Building the Kantorovich potential of four electrons on 9 sites of a square lattice

A finite lattice model has four electrons, at most one per site. The sites are A (1,0), B (2,0), C (3,0), D (0,1), E (1,1), F (2,1), G (3,1), H (4,1), J (1,2):

    A B C
  D E F G H
    J

The Coulomb pair energy 100/r is rounded to w = 100, 71, 50, 45, 35, 33, 32, 25 at squared distances r² = 1, 2, 4, 5, 8, 9, 10, 16. The mean occupations are ρ = A 0.5, B 0.6, C 0.4, D 0.2, E 0.5, F 0.7, G 0.5, H 0.2, J 0.4. A plan is a mixture of configurations (lists of occupied sites) with these means, and V is the least mean repulsion of any plan. No quantum state with these occupations has less.

The pair energies are
    B   C  D   E   F   G   H   J
A 100  50 71 100  71  45  32  50
B     100 45  71 100  71  45  45
C         32  45  71 100  71  35
D            100  50  33  25  71
E                100  50  33 100
F                    100  50  71
G                        100  45
H                             32

Given any potential u on the sites, call a configuration's repulsion minus its sum of u its net energy. If c is the lowest of the 126 net energies, averaging gives V ≥ c + Σ u_i ρ_i. Start from the Fermi–Amaldi potential, 3/4 of Σ_{j≠i} w_ij ρ_j, rounded: u = A 182, B 200, C 181, D 158, E 204, F 204, G 184, H 143, J 157. The lowest is BDHJ, with c = 263 − 200 − 158 − 143 − 157 = −395, so V ≥ −395 + 743.2 = 348.2.

If every lowest configuration has at most k electrons in a set S, but ρ(S) > k, raising u on S by δ gains δ(ρ(S) − k), until a fuller configuration ties. Each step scans many sets for an S with a large gain. It lists the configurations that are lowest, then one that ties with them soonest and its present net energy. A site written twice counts double, and is raised by 2δ.
1. S = ABEFJ has ρ = 2.7 but gets 2 from BDHJ. AFHJ has 3 there, at 306 − 182 − 204 − 143 − 157 = −380, so δ = 15. Now u = (197, 215, 181, 158, 219, 219, 184, 143, 172), c = −425, V ≥ 358.7.
2. S = EFG has ρ = 1.7 but gets at most 1 from AFHJ, BDHJ. BEGJ has 2 there, at 382 − 215 − 219 − 184 − 172 = −408, so δ = 17. Now u = (197, 215, 181, 158, 236, 236, 201, 143, 172), c = −442, V ≥ 370.6.
3. S = BCFG has ρ = 2.2 but gets at most 2 from AFHJ, BEGJ. BDFG has 3 there, at 399 − 215 − 158 − 236 − 201 = −411, so δ = 31. Now u = (197, 246, 212, 158, 236, 267, 232, 143, 172), c = −504, V ≥ 376.8.
4. S = AEFGH has ρ = 2.4 but gets 2 from BDFG, BEGJ. BEFH has 3 there, at 399 − 246 − 236 − 267 − 143 = −493, so δ = 11. Now u = (208, 246, 212, 158, 247, 278, 243, 154, 172), c = −526, V ≥ 381.2.
5. S = A has ρ = 0.5 but gets none from BDFG, BEFH, BEGJ. ACFJ has 1 there, at 348 − 208 − 212 − 278 − 172 = −522, so δ = 4. Now u = (212, 246, 212, 158, 247, 278, 243, 154, 172), c = −526, V ≥ 383.2.
6. S = AB has ρ = 1.1 but gets 1 from ACFJ, BDFG, BEFH, BEGJ. ABGJ has 2 there, at 356 − 212 − 246 − 243 − 172 = −517, so δ = 9. Now u = (221, 255, 212, 158, 247, 278, 243, 154, 172), c = −535, V ≥ 384.1.
7. S = ADE has ρ = 1.2 but gets 1 from ABGJ, ACFJ, BDFG, BEFH, BEGJ. ACEG has 2 there, at 390 − 221 − 212 − 247 − 243 = −533, so δ = 2. Now u = (223, 255, 212, 160, 249, 278, 243, 154, 172), c = −537, V ≥ 384.5.
8. S = AABBCDEEFFGJ has ρ = 6.1 but gets 6 from ABGJ, ACEG, ACFJ, BDEG, BDFG, BEFH, BEGJ. ABEG has 7 there, at 437 − 223 − 255 − 249 − 243 = −533, so δ = 4. Now u = (231, 263, 216, 164, 257, 286, 247, 154, 176), c = −561, V ≥ 384.9.

The lowest configurations can now be mixed into ρ, and such a plan attains the bound:
probability | configuration | repulsion | sum of u
0.3 | ACFJ | 50 + 71 + 50 + 71 + 35 + 71 = 348 | 909
0.2 | BDFG | 45 + 100 + 71 + 50 + 33 + 100 = 399 | 960
0.2 | BEFH | 71 + 100 + 45 + 100 + 33 + 50 = 399 | 960
0.1 | ABEG | 100 + 100 + 45 + 71 + 71 + 50 = 437 | 998
0.1 | ACEG | 50 + 100 + 45 + 45 + 100 + 50 = 390 | 951
0.1 | BEGJ | 71 + 71 + 45 + 50 + 100 + 45 = 382 | 943
Hence V = 0.3·348 + 0.2·399 + 0.2·399 + 0.1·437 + 0.1·390 + 0.1·382 = 384.9, which is 110.64 below the mean field, Σ_{i<j} w_ij ρ_i ρ_j = 495.54. Relative to that 110.64, the gap was 33% initially, 13% after step 2, 3.3% after step 4, 0.72% after step 6 and 0.36% after step 7.

Since c doesn't depend on ρ, the same u is a tangent bound for every other density:
charge moved | tangent bound | exact | an optimal plan
0.1 from B to G | 384.9 − 0.1·16 = 383.3 | 383.6 | 0.2 ACEG + 0.2 ACFJ + 0.2 BDFG + 0.2 BEFH + 0.1 AFGJ + 0.1 BEGJ
0.2 from E to J | 384.9 − 0.2·81 = 368.7 | 369.7 | 0.4 ACFJ + 0.2 BDFG + 0.1 ABGJ + 0.1 BEFH + 0.1 BEGH + 0.1 BEGJ
0.3 from B to F | 384.9 + 0.3·23 = 391.8 | 398.1 | 0.2 ACFJ + 0.2 AFGJ + 0.2 BEFG + 0.1 ADFG + 0.1 BEFH + 0.1 CDEF + 0.1 CEFH
0.4 from B to C | 384.9 − 0.4·47 = 366.1 | 373.1 | 0.3 ACFJ + 0.2 ACEG + 0.2 CEFH + 0.1 BDFG + 0.1 BEGJ + 0.1 CDFG